An electron in a layer with a magnetic field and a Neumann wall: Temple and Lehmann bounds

In effective atomic units, H = −½ d²/dz² + 0.03125z² acts in the 1D continuum region 0 < z < 3, with ψ = 0 at z = 0 and ∂ψ/∂z = 0 at z = 3. A magnetic field B = 0.25 lies in the plane of the walls, and the momentum along them centres its parabola at z = 0. Enclose E, the lowest level.

Bounds, including intermediate ones, are rounded outwards (lower ones down, upper ones up). Gaps and percentages come from the printed numbers.

If E < ρ ≤ E₂, the second level, then (H − E)(H − ρ) ≥ 0. That gives Temple's E ≥ ⟨H⟩ − variance/(ρ − ⟨H⟩) whenever ⟨H⟩ < ρ. Since 0.03125z² ≥ 0, and the second level without it is at least 1.233, E₂ ≥ 1.233. Rounding down, take ρ = 1.2.

Put z = 3x and write ψ = f(x). On 0 < x < 1,
  Hf = [−16f″ + 81x² f]/288.
The measure is dx, and f needs f(0) = 0 and f′(1) = 0. The first three basis functions are
  f₁ = 2x − x²,  Hf₁ = 1/9 + (9/16)x³ − (9/32)x⁴
  f₂ = 3x² − 2x³,  Hf₂ = −1/3 + (2/3)x + (27/32)x⁴ − (9/16)x⁵
  f₃ = 4x³ − 3x⁴,  Hf₃ = −(4/3)x + 2x² + (9/8)x⁵ − (27/32)x⁶
i, j | ⟨fᵢ, fⱼ⟩ | ⟨fᵢ, Hfⱼ⟩ | ⟨Hfᵢ, Hfⱼ⟩
1, 1 | 8/15 | 4589/30240 | 264379/5806080
1, 2 | 13/30 | 145/1152 | 2309/61440
2, 2 | 13/35 | 883/6720 | 855157/10644480
1, 3 | 38/105 | 4357/40320 | 421/10560
2, 3 | 9/28 | 121/960 | 1785293/21288960
3, 3 | 2/7 | 4853/36960 | 15367477/138378240

Alone, f₁ has ⟨H⟩ = 4589/16128 ≈ 0.284536 and variance 0.004417. Subtracting 0.004417/0.9155 ≈ 0.004825 gives E ≥ 0.27971.
The 2×2 secular equation 1863680ε² − 3135616ε + 740119 = 0 has roots 0.28397 and 1.3986 (rounded up), so E ≤ 0.28397. Lehmann's vector, which maximizes the Temple bound, is near
  f = 3f₁ + f₂ = 6x − 2x³,
  Hf = (2/3)x + (27/16)x³ − (9/16)x⁵,
with ⟨H⟩ = 473/1632 ≈ 0.289828 and variance 0.008086. Subtracting 0.008086/0.9102 ≈ 0.008884 gives E ≥ 0.28094.
The 3×3 secular equation ε³ − 5.57871ε² + 6.83133ε − 1.50873 ≈ 0 has roots 0.28290, 1.3525 and 3.9434 (rounded up), so E ≤ 0.28290. Lehmann's vector is near
  f = 17f₁ + 6f₂ − 6f₃ = 34x + x² − 36x³ + 18x⁴,
  Hf = −1/9 + 12x − 12x² + (153/16)x³ + (9/32)x⁴ − (81/8)x⁵ + (81/16)x⁶,
with ⟨H⟩ ≈ 0.2828970 and variance 1.594e-5. Subtracting 1.594e-5/0.9171 ≈ 0.0000174 gives E ≥ 0.2828796.

More polynomials close the gap, which is given relative to Δ = E₂ − E ≈ 1.05:
functions | Ritz upper | Temple with Ritz's vector | Lehmann lower | gap/Δ | seconds
1 | 0.2846 | 0.2797 | 0.2797 | 0.0047 | 0.001
2 | 0.2840 | 0.2776 | 0.2810 | 0.0029 | 0.002
3 | 0.282895 | 0.282877 | 0.282880 | 1.4e-5 | 0.005
4 | 0.282894 | 0.282871 | 0.282881 | 1.2e-5 | 0.005
6 | 0.282892883 | 0.282892840 | 0.282892861 | 2.1e-8 | 0.01

The lower bound that each floor gives, with three functions (the last is min Hψ/ψ for a polynomial with one node):
floor | ρ | Lehmann
potential's minimum | 1.233 | 0.2828816
local energy | 1.33 | 0.2828852
At ρ = 1.2, raising the lower bound from 0.282880 to 0.282892861 closes 86% of the 3-function gap.

The lowest level of H + gz is concave in g, with slope ⟨z⟩. Local-energy bounds put it above 0.303087 at g = 0.01, above 0.262621 at g = −0.01 and below 0.282893 at g = 0. The two chords give 2.0194 ≤ ⟨z⟩ ≤ 2.0272.